A positive trion, L = 1 with even parity: bounding the angular correlation from both sides by a moment bootstrap

Particles 1, 2 and 3 move with masses 10, 10 and 1 and charges 1, 1 and −1, and their centre of mass is at rest. The distances of 1 and 2 from 3 are a and b, and from each other u. Throughout, ∇² stands for Σ∇ᵢ²/mᵢ and ∇f·∇g for Σ∇ᵢf·∇ᵢg/mᵢ, summed over the moving particles. E is the lowest level with orbital angular momentum 1 and even parity. In units with ħ = 1, in which the Coulomb energy of unit charges at unit distance is 1,
  H = −∇²/2 + V, with V = −1/a − 1/b + 1/u.
Take it as known from a trial state that E ≤ −0.11632. The trial state's other means are not bounds, however. The task is to bound the angular correlation in the exact state, without a basis set.

Use Hylleraas's coordinates s = a + b, t = a − b and u. Let p = ab, and let c = (a² + b² − u²)/(2ab) be the cosine of the angle at 3. So V = 1/u − s/p, and the configurations are |t| ≤ u ≤ s. The Cartesian coordinates x₁, y₁, x₂, y₂ are measured from 3. The lowest state with angular momentum 0 about the z axis is unique and has no nodes beyond those that its symmetry forces, so it is χ times a function of s, t and u that is even in t, where χ = x₁y₂ − y₁x₂. As ∇²χ = 0, ∇²(χf) = χΔf, where Δf = ∇²f + 2∇χ·∇f/χ. Then
  |∇s|² = 11/5 + 2c, |∇t|² = 11/5 − 2c, |∇u|² = 1/5, ∇s·∇t = 0, ∇s·∇u = s(1 − c)/(10u), ∇t·∇u = t(1 + c)/(10u), Δs = 22s/(5p), Δt = −22t/(5p), Δu = 4/(5u).
The quantity to bound is the mean of O = c. In the trial state, which comes from a large variational calculation, this mean is about 0.158 (computed).

Let ψ be the lowest state, ⟨X⟩ the mean of X with weight |ψ|², and g = ∇ ln(ψ/χ). For any function f, ⟨f(H − E)⟩ = 0, which after integrating by parts reads
  ⟨f|g|²/2 + f(V − E) − Δf/4⟩ = 0.
For any vector field Y, integrating by parts gives
  ⟨Y·g + div Y/2⟩ = 0,
where div includes the weight |χ|², so that div(h∇v) = ∇h·∇v + hΔv. Here Y and ∇f must stay bounded near the charges, have no jumps, and grow at most like a power, so that no boundary term is left. The bootstrap keeps a few of these identities, forgets that they come from a wave function, and allows any probability distribution of the configuration and of g that satisfies them. The bound is the most extreme mean of any allowed distribution. An identity that this distribution already satisfies can't improve it alone. One that it violates may not either, if other distributions tie with it. To prove a bound, add the identities with multipliers, so that f and Y become sums, and κ multiplies the virial theorem, ⟨|g|²/2 − V′/2⟩ = 0, where V′ is the derivative of V with respect to a dilation, which multiplies each term by its degree in length. Completing the square in g gives
  ⟨f(V − E) − κV′/2 − Δf/4 + div Y/2 − |Y|²/(2(f + κ))⟩ ≤ 0, provided that f ≥ 0 and f + κ ≥ 0.
As f ≥ 0, this stays true with E raised to −0.11632. Call the function in these brackets U. Then if O + U ≥ C everywhere, ⟨O⟩ ≥ C, and if O − U ≤ C everywhere, ⟨O⟩ ≤ C. “Proved” means that this was verified rigorously for all configurations by Bernstein subdivision. Proved bounds are rounded outwards. Limits are for ε → 0⁺, and a vanishing probability can still add to a mean that is large there. The distributions are rounded, so they meet even the kept identities only to within about 3% of their terms.

Each round scans a list of 25 simple identities for single additions, taking each f with its matching Y. It also looks for groups, by adding all the identities up to some degree and, if they gain, dropping the least useful in turn. It sets aside additions that gain too little, are numerically doubtful, or would bring more than 8 new identities or 18 in all. Of the rest it keeps the one with the largest estimate of ln(old gap/new gap)/(n + 1), even if another has a better bound. Here n is the number of identities added, and the gap is to the trial state's mean of O. Any other additions shown are picked afterwards, and only if their bounds are worse and don't nearly tie. The tests on the distributions also come afterwards, and play no part in the choice.

First the lower bound. Start with (1) and (2):
  (1) f = 1: ⟨|g|²⟩/2 + ⟨1/u⟩ − ⟨s/p⟩ − E = 0.
  (2) Y = ∇s: ⟨∇s·g⟩ + 11⟨s/p⟩/5 = 0.
With f = 4.8 and Y = 2.2∇s, ⟨O⟩ ≥ −0.56 is proved.
The allowed distribution with the smallest ⟨O⟩ is about this one (computed), which no wave function has:
  probability 0.69 at s = 1/ε, t = 0, u = 1/ε (both far away, in line on opposite sides of 3), with g = −0.458∇s
  probability 0.31 at s = 2/ε, t = 0, u = 1/ε (both far away, 60° apart as seen from 3), with g = −0.458∇s
  probability 0.12ε at s = 10 + ε, t = 10, u = 10 (particle 2 at 3, in line on the same side of 3), with g = −0.458∇s

Round 1. Some of the candidate identities, tested on this distribution with E = −0.11632:
  (3) The virial theorem, from ⟨[H, G]⟩ = 0 for the generator G of dilations: ⟨|g|²⟩/2 + ⟨1/u⟩/2 − ⟨s/p⟩/2 = 0.
    Here the left side is 0.119 + 0 − 0.120 ≈ −0.001.
  (4) f = u: ⟨u|g|²⟩/2 − ⟨1/u⟩/5 + 1 − ⟨su/p⟩ − E⟨u⟩ = 0.
    Here the left side tends to +∞.
  (5) Y = t∇t: ⟨t∇t·g⟩ + 11/10 − 11⟨t²/p⟩/5 − ⟨c⟩ = 0.
    Here the left side is 0 + 1.10 − 5.28 + 0.54 ≈ −3.64.
  (6) Y = u∇s: ⟨u∇s·g⟩ + ⟨s(1 − c)/u⟩/20 + 11⟨su/p⟩/5 = 0.
    Here the left side tends to −∞.
Adding identities to those kept so far would give (computed):
  (3): no gain (meaning under about 1% of what is left to gain)
  (4), (5) and (6): ⟨O⟩ ≥ −0.09
Keep (4), (5) and (6). Leaving one of them out would give, for example (computed):
  (4) and (5) alone: no gain
  (4) and (6) alone: no gain
With f = 2.8 + 0.66u and Y = (2 + 0.15u)∇s − 0.15t∇t, ⟨O⟩ ≥ −0.1 is proved.
The allowed distribution with the smallest ⟨O⟩ is about this one (computed), which no wave function has:
  probability 0.752 at s = 25.7, t = 17.1, u = 22.2 (95° apart as seen from 3), with g = −0.305∇s + 0.147∇t
  probability 0.24 at s = 26.7, t = 17.7, u = 22.8 (92° apart as seen from 3), with g = −0.304∇s + 0.149∇t
  probability 0.008 at s = 12, t = 5, u = 12 (in line on opposite sides of 3), with g = −0.354∇s + 0.07∇t
  probability 0.0043ε² at s = 1/ε + ε, t = 1/ε, u = 1/ε (particle 2 at 3, particle 1 far away, in line on the same side of 3), with g = −0.227∇s + 0.227∇t

Round 2. Some of the candidate identities, tested on this distribution with E = −0.11632:
  (3) as above.
    Here the left side is 0.120 + 0.023 − 0.139 ≈ 0.004.
  (7) Y = ∇u: ⟨∇u·g⟩ + 2⟨1/u⟩/5 = 0.
    Here the left side is −0.0279 + 0.0180 ≈ −0.0099.
  (8) Y = u∇u: ⟨u∇u·g⟩ + 1/2 = 0.
    Here the left side is −0.617 + 0.500 ≈ −0.117.
  (9) f = u²: ⟨u²|g|²⟩/2 − 1/2 + ⟨u⟩ − ⟨su²/p⟩ − E⟨u²⟩ = 0.
    Here the left side tends to −∞.
  (10) Y = u²∇s: ⟨u²∇s·g⟩ + ⟨s(1 − c)⟩/10 + 11⟨su²/p⟩/5 = 0.
    Here the left side tends to +∞.
  (11) Y = tu∇t: ⟨tu∇t·g⟩ + ⟨t²(1 + c)/u⟩/20 + 11⟨u⟩/10 − 11⟨t²u/p⟩/5 − ⟨uc⟩ = 0.
    Here the left side tends to −∞.
  (12) Y = t²∇s: ⟨t²∇s·g⟩ + 11⟨st²/p⟩/5 = 0.
    Here the left side tends to +∞.
  (13) f = t²: ⟨t²|g|²⟩/2 − 11/10 + ⟨t²/u⟩ + 11⟨t²/p⟩/5 + ⟨c⟩ − ⟨st²/p⟩ − E⟨t²⟩ = 0.
    Here the left side tends to −∞.
  (14) f = s²: ⟨s²|g|²⟩/2 − 11/10 + ⟨s²/u⟩ − 11⟨s²/p⟩/5 − ⟨c⟩ − ⟨s³/p⟩ − E⟨s²⟩ = 0.
    Here the left side tends to −∞.
  (15) Y = s²∇s: ⟨s²∇s·g⟩ + 11⟨s⟩/5 + 11⟨s³/p⟩/5 + 2⟨sc⟩ = 0.
    Here the left side tends to +∞.
Adding identities to those kept so far would give (computed):
  (3): no gain
  (7): ⟨O⟩ ≥ −0.087
  (7), (8), (9), (10), (11), (12) and (13): ⟨O⟩ ≥ 0.020
  (14) and (15): no gain
  (9) and (10): no gain
Keep (7), (8), (9), (10), (11), (12) and (13). Leaving one of them out would give, for example (computed):
  (7), (8), (9), (10), (11) and (12) alone: ⟨O⟩ ≥ −0.076
  (7), (8), (9), (10), (11) and (13) alone: ⟨O⟩ ≥ −0.073
With f = 6.5 + 0.69u + 0.04t² + 0.0266u² and Y = (3.2 + 0.17u + 0.01t² + 0.0053u²)∇s + (−0.1t − 0.015tu)∇t + (0.6u − 8)∇u, ⟨O⟩ ≥ 0.014 is proved.
One more round was tried, but did not end in a better proved bound.

Now the upper bound. Start with (1) and (2).
These alone give nothing beyond the range of O itself (computed).

Round 1. Adding identities to those kept so far would give (computed):
  (4), (5), (6) and (7): ⟨O⟩ ≤ 0.61
  (3): no gain
  (7): no gain
Keep (4), (5), (6) and (7). Leaving one of them out would give, for example (computed):
  (4), (6) and (7) alone: no gain
  (4), (5) and (7) alone: no gain
With f = 0.04 + 1.304u and Y = (0.2 + 0.293u)∇s − 0.3t∇t + 5∇u, ⟨O⟩ ≤ 0.63 is proved.
One more round was tried, but did not end in a better proved bound.

Together, 0.014 ≤ ⟨O⟩ ≤ 0.63.